Six pairs in 12 random-matrix levels, with a separable coupling

A grain has 12 twofold levels at ε₁, …, ε₁₂ = 0, 0.1, 1.4, 3.4, 3.9, 4.2, 7, 7.8, 8.4, 8.7, 10.2, 11. With b_i† creating a pair in level i and n_i = b_i†b_i = 0 or 1, H = Σ 2ε_i n_i − Σ G_ij b_i†b_j, where G_ij = 1.2·ij/144. Bound the lowest energy E of 12 electrons that are all paired (924 states).

Bounds are rounded outwards (lower ones down, upper ones up). Gaps come from the printed numbers.

The best single filling of six levels gives E ≤ 26 − 91/120 ≤ 25.242. Second-order perturbation theory lowers that by 0.5²/8.47 + 0.6²/12.7 + 0.55²/11.3 + 0.45²/8.025 + … (36 terms) ≈ 0.351, to 24.891, which the bounds below show to be over E. ⟨H⟩ is linear in the positive matrix P_ij = ⟨b_i†b_j⟩ of trace 6, and a single pair's energies are ≥ −0.02, 0.15, 2.67, 6.39, …, so E ≥ 6·(−0.02) = −0.12. Yang's cap of 6·7/12 = 7/2 on P's eigenvalues gives E ≥ (7/2)·(−0.02) + (5/2)·0.15 ≥ 0.30.

Projected BCS gives E ≤ 24.620 and diagonalization gives E ≤ 24.609, a gain of 0.633 on the single filling, and gaps are shares of that. Minimizing ⟨H⟩ under more and more conditions that every state obeys (⪰ 0 marks a Gram matrix) gives lower bounds:
(1) P ⪰ 0, ⟨n_i⟩ ≤ 1 and Σ⟨n_i⟩ = 6 (78 moments, 5 s): E ≥ 19.821, gap 756%. This optimum has |P(1,2)| = 1.00, above √((1 − ⟨n₁⟩)(1 − ⟨n₂⟩)) = √((1 − 1.00)(1 − 1.00)), which (2) forbids.
(2) Holes, ⟨b_i b_j†⟩ ⪰ 0 (78 moments, 40 ms): E ≥ 24.574, gap 5.5%.
(3) Positive density matrices for all 66 sets of two levels (144 moments, 0.2 s): E ≥ 24.574, no gain to these digits.
(4) ⟨n_i n_j⟩ ⪰ 0 and Σ_j ⟨n_i n_j⟩ = 6⟨n_i⟩ (144 moments, 0.3 s): E ≥ 24.595, gap 2.2%.
(5) The 24 matrices ⟨m b_i†b_j + (1 − m) b_j b_i†⟩ ⪰ 0, with m = n_k or 1 − n_k and i, j ≠ k (144 moments, 0.3 s): E ≥ 24.595, no gain to these digits.
(6) Both halves of (5) separately, with Σ_(k≠i,j) ⟨n_k b_i†b_j⟩ = 5 P_ij for i ≠ j (804 moments, 1 s): E ≥ 24.598, gap 1.7%.
At (5), dropping (2) gives 24.593, (3) gives 24.574 and (4) gives 24.574.

Some of the moments at some of these optima (uncertified), beside the trial states':
optimum | (1) | (2) | (4) | (6) | projected BCS | diagonalization
⟨n₁⟩ | 1.00 | 1.00 | 1.00 | 1.00 | 1.00 | 1.00
⟨n₃⟩ | 1.00 | 0.99 | 1.00 | 1.00 | 1.00 | 1.00
⟨n₄⟩ | 1.00 | 0.98 | 0.98 | 0.98 | 0.98 | 0.98
⟨n₅⟩ | 0.97 | 0.95 | 0.96 | 0.96 | 0.96 | 0.96
⟨n₆⟩ | 0.69 | 0.93 | 0.94 | 0.94 | 0.94 | 0.94
⟨n₇⟩ | 0.07 | 0.03 | 0.03 | 0.03 | 0.03 | 0.03
⟨n₈⟩ | 0.06 | 0.03 | 0.02 | 0.02 | 0.02 | 0.02
⟨n₉⟩ | 0.06 | 0.02 | 0.02 | 0.02 | 0.02 | 0.02
⟨n₁₀⟩ | 0.06 | 0.03 | 0.02 | 0.02 | 0.02 | 0.02
⟨n₁₂⟩ | 0.05 | 0.02 | 0.02 | 0.02 | 0.01 | 0.01
P(6,1) | 0.83 | 0.005 | 0.004 | 0.004 | 0.004 | 0.004
P(6,5) | 0.82 | 0.06 | 0.05 | 0.05 | 0.05 | 0.05
P(6,7) | 0.21 | 0.13 | 0.12 | 0.12 | 0.11 | 0.11
P(6,8) | 0.20 | 0.11 | 0.11 | 0.11 | 0.10 | 0.10
P(6,12) | 0.18 | 0.09 | 0.08 | 0.08 | 0.08 | 0.08
P's top eigenvalue | 6.00 | 1.20 | 1.17 | 1.17 | 1.15 | 1.16

In all, E is 24.598 to 24.609, with the lower bound from step (6), whose own certificate isn't printed. Other sectors are bounded by separate runs of step (6) and of the trial states. A single electron added to level 7 blocks it and brings ε = 7, for an energy of 31.753 to 31.759, while 6 pairs have 24.598 to 24.609 and 7 have 36.884 to 36.931. The first minus the mean of the other two, an odd–even difference, is 0.983 to 1.018, so an unpaired electron in this level costs energy.